The lowest σ level of He₂³⁺ at R = 0.37, by local energies

In atomic units and in the 3D continuum, one electron has h = −∇²/2 − 2/r₁ − 2/r₂, with the two centres fixed 0.37 apart. Bound its lowest energy E.

Final and intermediate bounds are rounded outwards (lower ones down, upper ones up), with their coefficients and those of P rounded in the safe direction. Gaps come from the printed bounds.

1. The united atom. Giving the centres 1/2 and 1/2 of the kinetic energy makes h an average of two atoms of charge 4: E ≥ −4²/2 = −8.

2. Separation. Put ξ = (r₁ + r₂)/0.37, η = (r₂ − r₁)/0.37, x = η² and ψ = (ξ + c)^σ·e^(−pξ)P(x), with σ = 1.48/(2p) − 1. Then hψ/ψ + 2p²/0.37² = (GP/P − f)/(2r₁r₂), where y = 1/(ξ + c),
f = σ[2pc + σ + 1 − 2(p(c² − 1) + cσ)y + (σ − 1)(c² − 1)y²] and GP = (1 − x)(p²P − 2P′ − 4xP″) + 4xP′.
By Barta's inequality, P > 0 and GP ≥ P·max f prove that h is at least −2p²/R², with R the distance between the centres. P comes from the power series, and a polynomial is nonnegative on [0, 1] if its coefficients' running sums are.
At p = 0.6607, σ = 1.48/1.3214 − 1 ≈ 0.12002, and c = 0.935 gives f ≤ 0.28273 − 0.00699y + 0.01329y² ≤ 0.28273 for 0 < y ≤ 1/1.935.
P = 1 + 0.0768x has GP − 0.28273P = 0.00019449 + 0.036086926832x − 0.033525080832x², with running sums 0.00019449, 0.036281416832, 0.002756336.
So E ≥ −2·0.6607²/0.37² ≥ −6.3773.
At p = 0.6596, σ = 1.48/1.3192 − 1 ≈ 0.12189, and c = 0.934 gives f ≤ 0.28694 − 0.00722y + 0.01367y² ≤ 0.28694 for 0 < y ≤ 1/1.934.
P = 1 + 0.074x + 0.0016x² has GP − 0.28694P = 0.00013216 + 0.00068961984x + 0.000041671616x² − 0.000696115456x³, with running sums 0.00013216, 0.00082177984, 0.000863451456, 0.000167336.
So E ≥ −2·0.6596²/0.37² ≥ −6.3561.

3. A trial state. Take e^(−0.62ξ)Y with Y = 1 + 0.08η². The volume element is (ξ² − η²)dξ dη. So for charges Z₁ and Z₂ and a decay rate w in ξ, ⟨h⟩ = 2⟨w²(ξ² − 1) + (1 − η²)Y′²/Y² − R(Z₁ + Z₂)ξ − R(Z₁ − Z₂)η⟩/(R²⟨ξ² − η²⟩), with separate averages over ξ and η. The weight e^(−1.24ξ) on ξ > 1 gives ⟨ξ⟩ = 56/31 and ⟨ξ²⟩ = 3761/961. Also
Y² = 1 + 0.16η² + 0.0064η⁴ and (1 − η²)Y′² = 0.0256η² − 0.0256η⁴.
The weight Y² has mean 9887/9375 on |η| < 1, and gives ⟨η²⟩ = 24035/69209 and ⟨(1 − η²)Y′²/Y²⟩ = 32/9887. So
⟨h⟩ ≈ 2(0.62²·2.913632 + 0.003236573 − 1.48·1.806452)/(0.37²(3.913632 − 0.3472814)), and ⟨h⟩ ≤ −6.3507.

Result: −6.3561 ≤ E ≤ −6.3507. Relative to the trial state's total binding, 6.3507, the gaps are 26.0% (united atom), 0.42% (P of degree 1) and 0.085% (P of degree 2). Numerical separation gives −6.3523 (uncertified), 0.0038 above the lower bound and 0.0016 below the upper. At p = 0.6596, the best functions of ξ and η would have max f ≈ 0.286294 and min GP/P ≈ 0.287206 (uncertified), where the proof has 0.28694 for both.
With the centres' own energy 4/0.37, the total lies between 4.4547 and 4.4602, at least 6.4547 above the separated limit −2.

Second case. One electron has h = −∇²/2 − 2/r₁ − 2/r₂, with the two centres fixed 0.64 apart.

1. The united atom. As in the last case.

2. Separation. Put ξ = (r₁ + r₂)/0.64, η = (r₂ − r₁)/0.64, x = η² and ψ = (ξ + c)^σ·e^(−pξ)P(x), with σ = 2.56/(2p) − 1. Then hψ/ψ + 2p²/0.64² = (GP/P − f)/(2r₁r₂), where y = 1/(ξ + c),
f = σ[2pc + σ + 1 − 2(p(c² − 1) + cσ)y + (σ − 1)(c² − 1)y²] and GP = (1 − x)(p²P − 2P′ − 4xP″) + 4xP′.
At p = 1.053, σ = 2.56/2.106 − 1 ≈ 0.21557, and c = 0.92 gives f ≤ 0.6798 − 0.0157y + 0.0260y² ≤ 0.6798 for 0 < y ≤ 1/1.92.
P = 1 + 0.21x has GP − 0.6798P = 0.009009 + 0.24128289x − 0.23284989x², with running sums 0.009009, 0.25029189, 0.017442.
So E ≥ −2·1.053²/0.64² ≥ −5.4142.
At p = 1.0442, σ = 2.56/2.0884 − 1 ≈ 0.22582, and c = 0.9135 gives f ≤ 0.70762 − 0.01510y + 0.02894y² ≤ 0.70764 for 0 < y ≤ 1/1.9135.
P = 1 + 0.1913x + 0.0108x² has GP − 0.70764P = 0.00011364 + 0.001059479332x + 0.01154865598x² − 0.011775819312x³, with running sums 0.00011364, 0.001173119332, 0.012721775312, 0.000945956.
So E ≥ −2·1.0442²/0.64² ≥ −5.3240.

3. A trial state. Take e^(−0.97ξ)Y with Y = 1 + 0.2η². The weight e^(−1.94ξ) on ξ > 1 gives ⟨ξ⟩ = 147/97 and ⟨ξ²⟩ = 24109/9409. Also
Y² = 1 + 0.4η² + 0.04η⁴ and (1 − η²)Y′² = 0.16η² − 0.16η⁴.
The weight Y² has mean 428/375 on |η| < 1, and gives ⟨η²⟩ = 275/749 and ⟨(1 − η²)Y′²/Y²⟩ = 2/107. So
⟨h⟩ ≈ 2(0.97²·1.56233 + 0.0186916 − 2.56·1.51546)/(0.64²(2.56233 − 0.367156)), and ⟨h⟩ ≤ −5.3181.

Result: −5.3240 ≤ E ≤ −5.3181. Relative to the trial state's total binding, 5.3181, the gaps are 50.4% (united atom), 1.8% (P of degree 1) and 0.11% (P of degree 2). Numerical separation gives −5.3193 (uncertified). At p = 1.0442, the best functions of ξ and η would have max f ≈ 0.706578 and min GP/P ≈ 0.708703 (uncertified), where the proof has 0.70764 for both.
With the centres' own energy 4/0.64, the total lies between 0.926 and 0.9319, at least 2.926 above the separated limit −2.

Third case. One electron has h = −∇²/2 − 2/r₁ − 2/r₂, with the two centres fixed 1.1 apart.

1. The united atom. As in the last case.

2. Separation. Put ξ = (r₁ + r₂)/1.1, η = (r₂ − r₁)/1.1, x = η² and ψ = (ξ + c)^σ·e^(−pξ)P(x), with σ = 4.4/(2p) − 1. Then hψ/ψ + 2p²/1.1² = (GP/P − f)/(2r₁r₂), where y = 1/(ξ + c),
f = σ[2pc + σ + 1 − 2(p(c² − 1) + cσ)y + (σ − 1)(c² − 1)y²] and GP = (1 − x)(p²P − 2P′ − 4xP″) + 4xP′.
At p = 1.64, σ = 4.4/3.28 − 1 ≈ 0.34146, and c = 0.9 gives f ≤ 1.467 + 0.003y + 0.043y² ≤ 1.481 for 0 < y ≤ 1/1.9.
P = 1 + 0.6x has GP − 1.481P = 0.0086 + 1.63556x − 1.61376x², with running sums 0.0086, 1.64416, 0.0304.
So E ≥ −2·1.64²/1.1² ≥ −4.44562.
At p = 1.602, σ = 4.4/3.204 − 1 ≈ 0.37328, and c = 0.9 gives f ≤ 1.5891 − 0.0235y + 0.0445y² ≤ 1.5891 for 0 < y ≤ 1/1.9.
P = 1 + 0.488x + 0.069x² has GP − 1.5891P = 0.001304 + 0.010520352x + 0.195028824x² − 0.177081876x³, with running sums 0.001304, 0.011824352, 0.206853176, 0.0297713.
So E ≥ −2·1.602²/1.1² ≥ −4.24200.
At p = 1.5986, σ = 4.4/3.1972 − 1 ≈ 0.37620, and c = 0.899 gives f ≤ 1.59906 − 0.02377y + 0.04502y² ≤ 1.59906 for 0 < y ≤ 1/1.899.
P = 1 + 0.4782x + 0.0642x² + 0.0041x³ has GP − 1.59906P = 0.00006196 + 0.000658149272x + 0.00035425656x² + 0.012056984204x³ − 0.010477640036x⁴, with running sums 0.00006196, 0.000720109272, 0.001074365832, 0.013131350036, 0.00265371.
So E ≥ −2·1.5986²/1.1² ≥ −4.22401.

3. A trial state. Take e^(−1.45ξ)Y with Y = 1 + 0.5η². The weight e^(−2.9ξ) on ξ > 1 gives ⟨ξ⟩ = 39/29 and ⟨ξ²⟩ = 1621/841. Also
Y² = 1 + η² + 0.25η⁴ and (1 − η²)Y′² = η² − η⁴.
The weight Y² has mean 83/60 on |η| < 1, and gives ⟨η²⟩ = 239/581 and ⟨(1 − η²)Y′²/Y²⟩ = 8/83. So
⟨h⟩ ≈ 2(1.45²·0.9274673 + 0.096385542 − 4.4·1.3448276)/(1.1²(1.9274673 − 0.41135972)), and ⟨h⟩ ≤ −4.22008.

Result: −4.22401 ≤ E ≤ −4.22008. Relative to the trial state's total binding, 4.22008, the gaps are 89.6% (united atom), 5.3% (P of degree 1), 0.52% (P of degree 2) and 0.093% (P of degree 3). Numerical separation gives −4.22154 (uncertified). At p = 1.5986, the best functions of ξ and η would have max f ≈ 1.597683 and min GP/P ≈ 1.599932 (uncertified), where the proof has 1.59906 for both.
With the centres' own energy 4/1.1, the total lies between −0.58765 and −0.58371, at least 1.41235 above the separated limit −2.